A sum of squares for three coupled anharmonic coordinates

(a) A particle in three dimensions has H = −∇² + V with V = x²y²/4 + 4y⁴ + y²z²/4 + z⁴/2 + 9x² + 9xz (ħ²/2m = 1). E₀ is its lowest energy. Enclose E₀ between a sum of squares and a Gaussian.
(b) As in (a), with V = x²y²/4 + 4y⁴ + y²z²/4 + z⁴ + 9x² + 9xz.
(c) As in (a), with V = x²y²/4 + 4y⁴ + y²z²/4 + 2z⁴ + 9x² + 9xz.

Bounds are rounded outwards (lower ones down, upper ones up). Gaps and percentages come from the rounded numbers as printed.

(a) For any real vector field W, H = ΣAᵢ†Aᵢ + U with Aᵢ = ∂ᵢ + Wᵢ and U = V + div W − |W|². So E₀ ≥ min U.

W = (x/2, y/2, z/2) has div W = 3/2 and |W|² = x²/4 + y²/4 + z²/4, so
  U = x²y²/4 + 4y⁴ + y²z²/4 + z⁴/2 + 35x²/4 + 9xz − y²/4 − z²/4 + 3/2
    = 4(y² + z²/32 − 3/32)² + (127/256)(z² − 349/127)² + x²y²/4 + (35/4)(x + 18z/35)² + y²/2 + 13z²/70 − 1159/508
and E₀ ≥ −1159/508 > −2.29.

W = (x, 2y, 0) has div W = 3 and |W|² = x² + 4y², so
  U = x²y²/4 + 4y⁴ + y²z²/4 + z⁴/2 + 8x² + 9xz − 4y² + 3
    = 4(y² + z²/32 − 1/2)² + (127/256)(z² − 976/381)² + x²y²/4 + 8(x + 9z/16)² + 13z²/96 − 1435/1143
and E₀ ≥ −1435/1143 > −1.26.

W = (13x/5 + 6z/5, 8y/5, 6x/5 + 4z/5) has div W = 5 and |W|² = 41x²/5 + 204xz/25 + 64y²/25 + 52z²/25, so
  U = x²y²/4 + 4y⁴ + y²z²/4 + z⁴/2 + 4x²/5 + 21xz/25 − 64y²/25 − 52z²/25 + 5
    = 4(y² + z²/48 − 793/2400)² + (287/576)(z² − 799/350)² + x²y²/4 + y²z²/12 + (4/5)(x + 21z/40)² + y²/12 + 59z²/2000 + 8604/4375
and E₀ ≥ 8604/4375 > 1.96.

Upper bound. Let ψ² be Gaussian with covariance C = [[α, 0, κ], [0, β, 0], [κ, 0, δ]] and mean 0, so that its kinetic energy is tr C⁻¹/4. Here ⟨V⟩ = αβ/4 + 12β² + βδ/4 + 3δ²/2 + 9α + 9κ. With α = 1/4, β = 1/4, δ = 3/4 and κ = −1/4, E₀ ≤ (3/2 + 1 + 1/2) + (1/64 + 3/4 + 3/64 + 27/32 + 9/4 − 9/4) = 149/32 < 4.66.

So 1.96 ≤ E₀ ≤ 4.66, a gap of 40% of the zero-point energy (6.68). Numerically (uncertified) E₀ ≈ 4.152. On the same scale the lower bounds −2.29, −1.26 and 1.96 miss it by 96%, 81% and 33%, and the upper by 7.6%.

(b) W = (x, y, z) has div W = 3 and |W|² = x² + y² + z², so
  U = x²y²/4 + 4y⁴ + y²z²/4 + z⁴ + 8x² + 9xz − y² − z² + 3
    = 4(y² + z²/32 − 1/6)² + (255/256)(z² − 464/255)² + x²y²/4 + 8(x + 9z/16)² + y²/3 + 13z²/96 − 313/765
and E₀ ≥ −313/765 > −0.41.

W = (x, 2y, 0) has div W = 3 and |W|² = x² + 4y², so
  U = x²y²/4 + 4y⁴ + y²z²/4 + z⁴ + 8x² + 9xz − 4y² + 3
    = 4(y² + z²/32 − 1/2)² + (255/256)(z² − 976/765)² + x²y²/4 + 8(x + 9z/16)² + 13z²/96 + 869/2295
and E₀ ≥ 869/2295 > 0.37.

W = (8x/3 + 7z/6, 5y/3, 7x/6 + z) has div W = 16/3 and |W|² = 305x²/36 + 77xz/9 + 25y²/9 + 85z²/36, so
  U = x²y²/4 + 4y⁴ + y²z²/4 + z⁴ + 19x²/36 + 4xz/9 − 25y²/9 − 85z²/36 + 16/3
    = 4(y² + z²/32 − 25/72)² + (255/256)(z² − 2812/2295)² + x²y²/4 + (19/36)(x + 8z/19)² + 25z²/342 + 69311/20655
and E₀ ≥ 69311/20655 > 3.35.

Upper bound. Here ⟨V⟩ = αβ/4 + 12β² + βδ/4 + 3δ² + 9α + 9κ. With α = 1/4, β = 1/4, δ = 1/2 and κ = −1/6, E₀ ≤ (9/7 + 1 + 9/14) + (1/64 + 3/4 + 1/32 + 3/4 + 9/4 − 3/2) = 2341/448 < 5.23.

So 3.35 ≤ E₀ ≤ 5.23, a gap of 30% of the zero-point energy (6.26). Numerically (uncertified) E₀ ≈ 4.998. On the same scale the lower bounds −0.41, 0.37 and 3.35 miss it by 86%, 74% and 26%, and the upper by 3.7%.

(c) W = (x, y, z) has div W = 3 and |W|² = x² + y² + z², so
  U = x²y²/4 + 4y⁴ + y²z²/4 + 2z⁴ + 8x² + 9xz − y² − z² + 3
    = 4(y² + z²/32 − 1/6)² + (511/256)(z² − 464/511)² + x²y²/4 + 8(x + 9z/16)² + y²/3 + 13z²/96 + 5717/4599
and E₀ ≥ 5717/4599 > 1.24.

W = (3x/2, 3y/2, z/2) has div W = 7/2 and |W|² = 9x²/4 + 9y²/4 + z²/4, so
  U = x²y²/4 + 4y⁴ + y²z²/4 + 2z⁴ + 27x²/4 + 9xz − 9y²/4 − z²/4 + 7/2
    = 4(y² + z²/32 − 9/32)² + (511/256)(z² − 407/511)² + x²y²/4 + (27/4)(x + 2z/3)² + 3919/2044
and E₀ ≥ 3919/2044 > 1.91.

W = (11x/4 + 9z/8, 7y/4, 9x/8 + 5z/4) has div W = 23/4 and |W|² = 565x²/64 + 9xz + 49y²/16 + 181z²/64, so
  U = x²y²/4 + 4y⁴ + y²z²/4 + 2z⁴ + 11x²/64 − 49y²/16 − 181z²/64 + 23/4
    = 4(y² + z²/32 − 49/128)² + (511/256)(z² − 61/84)² + x²y²/4 + 11x²/64 + z²/6 + 66305/16128
and E₀ ≥ 66305/16128 > 4.11.

Upper bound. Here ⟨V⟩ = αβ/4 + 12β² + βδ/4 + 6δ² + 9α + 9κ. With α = 1/5, β = 1/5, δ = 3/10 and κ = −1/10, E₀ ≤ (3/2 + 5/4 + 1) + (1/100 + 12/25 + 3/200 + 27/50 + 9/5 − 9/10) = 1139/200 < 5.70.

So 4.11 ≤ E₀ ≤ 5.70, a gap of 26% of the zero-point energy (6.18). Numerically (uncertified) E₀ ≈ 5.551. On the same scale the lower bounds 1.24, 1.91 and 4.11 miss it by 70%, 59% and 23%, and the upper by 2.4%.